The one-dimensional soft-Coulomb model of H₄

Four electrons on a continuous line repel by w(r) = 1/√(r² + 1), in atomic units. Fixed nuclei of charges 1, 1, 1 and 1 at x = −4.5, −1.5, 1.5 and 4.5 attract each with v(x) = −1/√((x + 4.5)² + 1) − 1/√((x + 1.5)² + 1) − 1/√((x − 1.5)² + 1) − 1/√((x − 4.5)² + 1). E is the lowest triplet. Nuclear repulsion is not included.

Bounds, including those on v, orbital energies and Onsager's cost, are rounded outwards (lower ones down, upper ones up). Gaps and the percentage recovered come from the printed numbers.

Cutting the line at ±15 with Neumann conditions can only lower E, and v ≥ −0.281 outside. With one, two, three or four electrons out there, their repulsion dropped and the rest bounded as below, the energy is at least −3.660 − 0.281 = −3.941, −2.823 − 2 × 0.281 = −3.385, −1.603 − 3 × 0.281 = −2.446 or −4 × 0.281 = −1.124. So a lower bound for |x| < 15 holds on the whole line, up to −3.941.

At the nuclei, v(1.5) = −1/√37 − 1/√10 − 1 − 1/√10 = −1.797 and v(4.5) = −1/√82 − 1/√37 − 1/√10 − 1 = −1.591. Inside the cuts, orbitals 1 to 5 have energies of at least −1.603, −1.456, −1.278, −1.136, −0.848. Dropping w gives E ≥ −2 × 1.603 − 1.456 − 1.278 = −5.940.

Onsager: w is positive definite, so the four electrons with countercharges 0.8, 0.9, 0.9 and 0.8 at −4.5, −1.5, 1.5 and 4.5 have energy ≥ 0, self-terms included. In place of their repulsion, v becomes −0.2/√((x + 4.5)² + 1) − 0.1/√((x + 1.5)² + 1) − 0.1/√((x − 1.5)² + 1) − 0.2/√((x − 4.5)² + 1), at a cost of ½(4 + 0.8² + 0.9² + 0.9² + 0.8²)w(0) + 2.25w(3) + 1.44w(6) + 0.64w(9) ≤ 4.469. The new levels inside the cuts give E ≥ −2 × 0.205 − 0.162 − 0.085 − 4.469 = −5.126, recovering 44% of w's effect (about 1.83).

A preliminary trial state gives E ≤ −4.09. Bazley's inequality w ≥ P[P(w + c)⁻¹P]⁻¹P − c holds for any projection P and shift c > 0. If P keeps the orbital products with energy under the cutoff −4.09 + 6c, all others stay at or above −4.09, and a finite matrix gives the bound. Projected singly, the pairs in the orbitals (1,1,2,3), even or odd under exchange, would trade means for harmonic means:
pair | number | ⟨w⟩ | 1/⟨1/(w + 0.05)⟩ − 0.05
(1,1) even | 1 | 0.543 | 0.427
(1,2) odd | 1.5 | 0.432 − 0.148 ≈ 0.284 | 0.247
(1,2) even | 0.5 | 0.432 + 0.148 ≈ 0.580 | 0.464
(1,3) odd | 1.5 | 0.350 − 0.066 ≈ 0.284 | 0.247
(1,3) even | 0.5 | 0.350 + 0.066 ≈ 0.416 | 0.281
(2,3) odd | 1 | 0.368 − 0.111 ≈ 0.257 | 0.194
First order is about −5.940 + 0.543 + 1.5 × 0.284 + 0.5 × 0.580 + 1.5 × 0.284 + 0.5 × 0.416 + 0.257 ≈ −3.790. The cutoff −3.79 keeps 485 triplets and gives −4.116. The best trial state's main configurations in the first eight orbitals have these uncertified weights.
orbitals | energy | in that matrix's lowest state | in the best trial state
(1,1,2,3) | −2 × 1.603 − 1.456 − 1.278 = −5.940 | 0.4896 | 0.4828
(1,1,3,4) | −2 × 1.603 − 1.278 − 1.136 = −5.620 | 0.2276 | 0.2278
(1,1,2,5) | −2 × 1.603 − 1.456 − 0.848 = −5.510 | 0.0777 | 0.0778
(2,2,3,4) | −2 × 1.456 − 1.278 − 1.136 = −5.326 | 0.0442 | 0.0453
(1,2,2,4) | −1.603 − 2 × 1.456 − 1.136 = −5.651 | 0.0404 | 0.0406
(1,2,3,3) | −1.603 − 1.456 − 2 × 1.278 = −5.615 | 0.0299 | 0.0294
(1,1,4,5) | −2 × 1.603 − 1.136 − 0.848 = −5.190 | 0.0272 | 0.0277
all others | – | 0.0634 | 0.0686

Rayleigh–Ritz with walls at ±15 gives upper bounds, and gaps are relative to w's effect, 1.83.
c | cutoff | Neumann states | lower | upper | gap | time
0.05 | −3.79 | 485 | −4.1159 | −4.1099 | 0.33% | 0.59 s
0.15 | −3.19 | 1201 | −4.1136 | −4.1111 | 0.14% | 2.3 s
So −4.1136 ≤ E ≤ −4.1111. The trial state has ⟨Σw⟩ ≈ 1.58 and largest natural occupations 1.803, 1.047, 0.953, 0.179, with 1.01, 0.99, 0.99 and 1.01 electrons nearest to x = −4.5, −1.5, 1.5 and 4.5.

Moving the four nuclei gives:
spacings | nuclear repulsion | that plus E
2, 2, 2 | 3w(2) + 2w(4) + w(6) = 1.9911 | [−2.7387, −2.7312]
2.5, 2.5, 2.5 | 3w(2.5) + 2w(5) + w(7.5) = 1.6386 | [−2.7475, −2.7418]
3, 3, 3 | 3w(3) + 2w(6) + w(9) = 1.38791 | [−2.7257, −2.7231]
3.5, 3.5, 3.5 | 3w(3.5) + 2w(7) + w(10.5) = 1.2018 | [−2.7043, −2.7005]
4.5, 4.5, 4.5 | 3w(4.5) + 2w(9) + w(13.5) = 0.9455 | [−2.6805, −2.6791]
So along this path the total has a local minimum between (2, 2, 2) and (3, 3, 3).